The first gap of a non-separable two-dimensional optical lattice, without searching the zone

An atom in the infinite continuum has H = −(∂x² + 0.75∂y²) + V, of period 2π in each coordinate, with

V = −0.6 C₁ − 0.6 C₂ + 0.3 C₃ + 0.2 C₄ + 0.2 C₅
C₁ = cos x
C₂ = cos y
C₃ = cos x cos y
C₄ = cos 2x cos y
C₅ = cos 2x cos 2y

All quantities are dimensionless, and Eₙ(k) is the nth Bloch level. Bound Δ = min E₂(k) − max E₁(k).

Bounds are rounded outwards (lower ones down, upper ones up). Percentages and bounds on Δ come from the printed numbers.

First compare with separable potentials. For factors in [−1, 1], a product falls short of 1 by at most the sum of their shortfalls, and is at most the mean of their squares. Both bounds are exact at the origin:

−1 + cos x + cos y ≤ C₃ ≤ 1/2 + (1/4) cos 2x + (1/4) cos 2y
−1 + cos 2x + cos y ≤ C₄ ≤ 1/2 + (1/4) cos 4x + (1/4) cos 2y
−1 + cos 2x + cos 2y ≤ C₅ ≤ 1/2 + (1/4) cos 4x + (1/4) cos 4y
V ≥ V₋ = −0.7 − 0.3 cos x + 0.4 cos 2x − 0.1 cos y + 0.2 cos 2y
V ≤ V₊ = 0.35 − 0.6 cos x + 0.075 cos 2x + 0.1 cos 4x − 0.6 cos y + 0.125 cos 2y + 0.05 cos 4y

Their bands are sums of one-dimensional bands, whose edges are periodic or antiperiodic levels. Leaving out the constants:

axis | V₋: band 1 starts above | V₋: band 2 starts above | V₊: band 1 ends below
x | −0.053 | 0.330 | −0.079
y | −0.013 | 0.220 | −0.143

So E₁ ≤ 0.35 − 0.079 − 0.143 = 0.128 and, exciting along y, E₂ ≥ −0.7 − 0.053 + 0.22 = −0.533. These bounds overlap, so they don't decide whether there is a gap.

Next put walls at x, y = ±π. Every Bloch state is allowed by free (Neumann) walls, and every state within hard (Dirichlet) walls obeys any Bloch condition. So at all k, E₂ is at least the second free level N₂, and E₁ at most the first hard level D₁. The box's states separate by parity. Term by term V ≥ −(0.6×1 + 0.6×1 + 0.3×1 + 0.2×1 + 0.2×1) = −1.9, and subdividing the cell proves V ≥ v = −1.03.

The factor cosⁿ(x/2) vanishes on the walls, and has ⟨−∂x²⟩ = n²/(8n − 4) and ⟨cos hx⟩ = n!²/[(n − h)!(n + h)!]. The product with n = 1 and 2 has kinetic energy 1/4 + 1/4, and ⟨C₁⟩ = 1/2, ⟨C₂⟩ = 2/3, ⟨C₃⟩ = 1/3, ⟨C₄⟩ = 0 and ⟨C₅⟩ = 0. So D₁ ≤ −0.100.

N₂ is the least of the second all-even free level and the other parities' lowest ones. To see how one is bounded, take the lowest that is odd only in y.

function | kinetic energy t | mean square
f₁ = sin(y/2) | 0.1875 | 1/2
f₂ = cos x sin(y/2) | 1.1875 | 1/4
f₃ = sin(3y/2) | 1.6875 | 1/2
f₄ = cos x sin(3y/2) | 2.6875 | 1/4
f₅ = cos 2x sin(y/2) | 4.1875 | 1/4
f₆ = cos 2x sin(3y/2) | 5.6875 | 1/4
f₇ = cos x sin(5y/2) | 5.6875 | 1/4
f₈ = cos 2x sin(5y/2) | 8.6875 | 1/4
f₉ = cos 3x sin(y/2) | 9.1875 | 1/4
f₁₀ = cos 3x sin(3y/2) | 10.6875 | 1/4
f₁₁ = cos 3x sin(5y/2) | 13.6875 | 1/4

C₁f₁ = f₂
C₂f₁ = −(1/2) f₁ + (1/2) f₃
C₃f₁ = −(1/2) f₂ + (1/2) f₄
C₄f₁ = −(1/2) f₅ + (1/2) f₆
C₅f₁ = −(1/2) f₆ + (1/2) f₈
Vf₁ = 0.3 f₁ − 0.75 f₂ − 0.3 f₃ + 0.15 f₄ − 0.1 f₅ + 0.1 f₈
C₁f₂ = (1/2) f₁ + (1/2) f₅
C₂f₂ = −(1/2) f₂ + (1/2) f₄
C₃f₂ = −(1/4) f₁ + (1/4) f₃ − (1/4) f₅ + (1/4) f₆
C₄f₂ = −(1/4) f₂ + (1/4) f₄ − (1/4) f₉ + (1/4) f₁₀
C₅f₂ = −(1/4) f₄ + (1/4) f₇ − (1/4) f₁₀ + (1/4) f₁₁
Vf₂ = −0.375 f₁ + 0.25 f₂ + 0.075 f₃ − 0.3 f₄ − 0.375 f₅ + 0.075 f₆ + 0.05 f₇ − 0.05 f₉ + 0.05 f₁₁

Orthogonal to f₁ and f₂, H ≥ t + v ≥ 1.6875 − 1.03 = 0.6575. So E = 0.12 is a lower bound if the Schur complement of H − E on f₁ and f₂ is nonnegative. Each other function lowers that by at most the product of its couplings over t + v − E, which leaves 1/2 × [[a, b], [b, c]], with
a = 0.3675 − 0.09/0.5375 − 0.01125/1.5375 − 0.005/3.0375 − 0.005/7.5375 ≥ 0.19
c = 0.65875 − 0.005625/0.5375 − 0.045/1.5375 − 0.0703125/3.0375 − 0.0040625/4.5375 − 0.00125/8.0375 − 0.00125/12.5375 ≥ 0.594
|b| = |−0.375 + 0.0225/0.5375 + 0.0225/1.5375 − 0.01875/3.0375| ≤ 0.325
As a > 0 and ac ≥ b², this level is at least 0.12. That is above the −0.533 from V₋.

In large bases of sines and cosines, Ritz's method and a Schur complement, with V ≥ −1.03 on the omitted functions, give:

walls | first function | its energy | lowest level | second level
free | 1 | 0 | [−0.294, −0.293] | [0.630, 0.631]
free | sin(y/2) | 0.4875 | [0.19895, 0.19896] | –
free | sin(x/2) | 0.55 | [0.218, 0.219] | –
free | sin(x/2) sin(y/2) | 1.1125 | [0.944, 0.945] | –
hard | cos(x/2) cos(y/2) | −0.0875 | [−0.13321, −0.13320] | –

So N₂ ≥ 0.19895, from the sin(y/2) level, D₁ ≤ −0.13320, and Δ ≥ 0.33215. Conversely, E₂ ≤ 0.19896 at k = (0, 1/2) and E₁ ≥ −0.13321 at (1/2, 1/2), so Δ ≤ 0.33217. Reflected in the walls, a box's states are Bloch states, and here the walls lose nothing within the precision. Smaller bases, with at least one function for each level, fall short of that upper bound on Δ as follows.

kinetic energy up to | free functions | N₂ ≥ | D₁ ≤ | Δ ≥ | relative shortfall | time
1 | 7 | −0.28 | −0.08 | −0.20 | 160% | 17 ms
2.5 | 13 | 0.190 | −0.126 | 0.316 | 4.9% | 41 ms
5 | 24 | 0.1988 | −0.1301 | 0.3289 | 0.98% | 30 ms
10 | 44 | 0.19895 | −0.13285 | 0.33180 | 0.11% | 32 ms
20 | 82 | 0.19895 | −0.13319 | 0.33214 | 0.0090% | 20 ms

Moving one pair of walls to 0 and 2π gives N₂ ≥ −0.194 and D₁ ≤ 0.243 for x; N₂ ≥ −0.243 and D₁ ≤ 0.254 for y. Each of these fails to separate the bands.